A quantum dot of eleven unit cubes in three layers

Layer 1:
· A · ·
· B · ·
· C · ·
· · · ·

Layer 2:
· · · ·
· D · ·
E F G H
I · · ·

Layer 3:
· · · ·
· · · ·
· · J K
· · · ·

Layers are stacked along z, with x to the right and y up the page. Bound the lowest eigenvalue λ of the continuum −∇² in the union of A to K, with ψ = 0 on its surface. How is the kinetic energy shared between the directions?

Bounds, including the ranges in percent, are rounded outwards (lower ones down, upper ones up). Gaps and those ranges come from the printed bounds.

Enlarging the dot lowers λ, so the enclosing 4×4×3 box gives λ ≥ π²(1/16 + 1/16 + 1/9) ≥ 2.330. The ball of the same volume 11, with a radius just under 1.3797, lies lower too (Faber–Krahn), so λ ≥ π²/1.3797² ≥ 5.184. Along a wall-to-wall chord of length ℓ, the kinetic energy is at least π²/ℓ² per unit probability. Summed over the axis-parallel chords through a point, 1/ℓ² is 1/16 + 1/4 + 1/4 = 9/16 in F; 1/16 + 1/4 + 1 = 21/16 in E, G and H; 1/9 + 1/4 + 1 = 49/36 in B and C; 1/4 + 1/4 + 1 = 3/2 in D, J and K; 1/9 + 1 + 1 = 19/9 in A; 1/4 + 1 + 1 = 9/4 in I. So λ ≥ 9π²/16 ≥ 5.551.

A plane section, which costs at least its own lowest level (certified separately), can replace two of the chords. Each cube then pays for its section and for the chord normal to it.

normal | sections and their lower bounds | a cheapest cube | λ ≥
x | ABCDF 4.69; EI, GJ, HK 12.33 | F: 4.69 + π²/16 | 5.30
y | CEFGHJK 4.65; BD 12.33; A, I 19.73 | C: 4.65 + π²/9 | 5.74
z | DEFGHI 7.65; ABC 10.96; JK 12.33 | D: 7.65 + π²/4 | 10.11

The inscribed 1×2×2 box BCDF gives λ ≤ 3π²/2 ≤ 14.81. A better trial state mixes the normalized ground states of four boxes, each extended by zero: u₁ on BCDF (1×2×2, level 14.81), u₂ on GHJK (2×1×2, level 14.81), u₃ on EFGH (4×1×1, level 20.36) and u₄ on ABC (1×3×1, level 20.84). Where they overlap, (∫uᵢuⱼ, ∫∇uᵢ·∇uⱼ) is (0.208, 1.16) for u₁u₃; (0.486, 6.54) for u₁u₄; (0.360, 4.67) for u₂u₃. These are rounded to the safe side, and ψ = 10u₁ + 2u₂ + 3u₃ + u₄ has ∫ψ² ≥ 140.52 and ∫|∇ψ|² ≤ 2000.76, so λ ≤ 14.24.

Hersch's method gives each shared face its own number p, and adds p∫ψ² over that face to the energy on one side and −p∫ψ² on the other, which changes nothing in total. Each cube then separates into intervals with these Robin coefficients at their ends (∞ at walls), and λ is at least the lowest cube's level. The table gives each interval's two coefficients and its ground state, with rounded constants and coordinates measured within the cube, and adds up the exact levels, each rounded down.

cube | x ends: ground state | y | z | level ≥
A | (∞, ∞): sin(πx) | (−2.8, ∞): sinh(2.78(1−y)) | (∞, ∞): sin(πz) | 9.86 − 7.72 + 9.86 = 12.00
B | (∞, ∞): sin(πx) | (−0.5, 2.8): sin(0.708(1−y) + 0.25) | (∞, −0.4): sin(1.26z) | 9.86 + 0.50 + 1.59 = 11.95
C | (∞, ∞): sin(πx) | (∞, 0.5): sin(1.84y) | (∞, −1.4): sinh(1.14z) | 9.86 + 3.37 − 1.31 = 11.92
D | (∞, ∞): sin(πx) | (−1.3, ∞): sinh(0.978(1−y)) | (0.4, ∞): sin(1.79(1−z)) | 9.86 − 0.96 + 3.20 = 12.10
E | (∞, −2): sinh(1.92x) | (2.8, ∞): sin(2.43(1−y)) | (∞, ∞): sin(πz) | −3.67 + 5.89 + 9.86 = 12.08
F | (2, 1.6): cos(1.65x − 0.88) | (∞, 1.3): sin(2.12y) | (1.4, ∞): sin(2.15(1−z)) | 2.72 + 4.49 + 4.61 = 11.82
G | (−1.6, 0.9): cosh(1.64(1−x) + 0.62) | (∞, ∞): sin(πy) | (∞, 1.7): sin(2.22z) | −2.68 + 9.86 + 4.94 = 12.12
H | (−0.9, ∞): sin(0.542(1−x)) | (∞, ∞): sin(πy) | (∞, −0.3): sin(1.35z) | 0.29 + 9.86 + 1.82 = 11.97
I | (∞, ∞): sin(πx) | (∞, −2.8): sinh(2.78y) | (∞, ∞): sin(πz) | 9.86 − 7.72 + 9.86 = 12.00
J | (∞, 1.3): sin(2.12x) | (∞, ∞): sin(πy) | (−1.7, ∞): sinh(1.55(1−z)) | 4.49 + 9.86 − 2.42 = 11.93
K | (−1.3, ∞): sinh(0.978(1−x)) | (∞, ∞): sin(πy) | (0.3, ∞): sin(1.74(1−z)) | −0.96 + 9.86 + 3.03 = 11.93

Hence λ ≥ 11.82, set by F, which beats the planes' 10.11. Subdividing tightens this. Each row below uses the optimal p on its grid for the lower bound, and Rayleigh–Ritz with piecewise triquadratic functions for the upper one. Graded parts grow as 1:3:5 from both ends.

parts per side | numbers p | functions | lower | upper | gap/upper | time
1 | 12 | 25 | 11.95 | 13.50 | 11% | 10 ms
2 equal | 180 | 411 | 12.32 | 13.28 | 7.2% | 40 ms
4 equal | 1776 | 4375 | 12.71 | 13.16 | 3.4% | 0.4 s
4 graded | 1776 | 4375 | 12.83 | 13.13 | 2.3% | 0.4 s
6 graded | 6372 | 16115 | 12.95 | 13.11 | 1.2% | 3.2 s

Let T be the ground state's kinetic energy along one axis. Multiplying that term by t is the same as dividing lengths along the axis by √t, and the new level is at most 13.11 + (t − 1)T.

axis | t | lower | upper | hence
x | 0.64 | 10.30 | 10.47 | T ≤ 7.81
x | 1.44 | 14.67 | 14.99 | T ≥ 3.54
y | 0.64 | 10.78 | 10.91 | T ≤ 6.48
y | 1.44 | 14.14 | 14.42 | T ≥ 2.34
z | 0.64 | 11.47 | 11.79 | T ≤ 4.56
z | 1.44 | 14.21 | 14.50 | T ≥ 2.50

With 12.95 ≤ λ ≤ 13.11, T is 27% to 61% of λ along x (the best trial state has 48.1%), 17% to 51% of λ along y (the best trial state has 26.4%) and 19% to 36% of λ along z (the best trial state has 25.5%).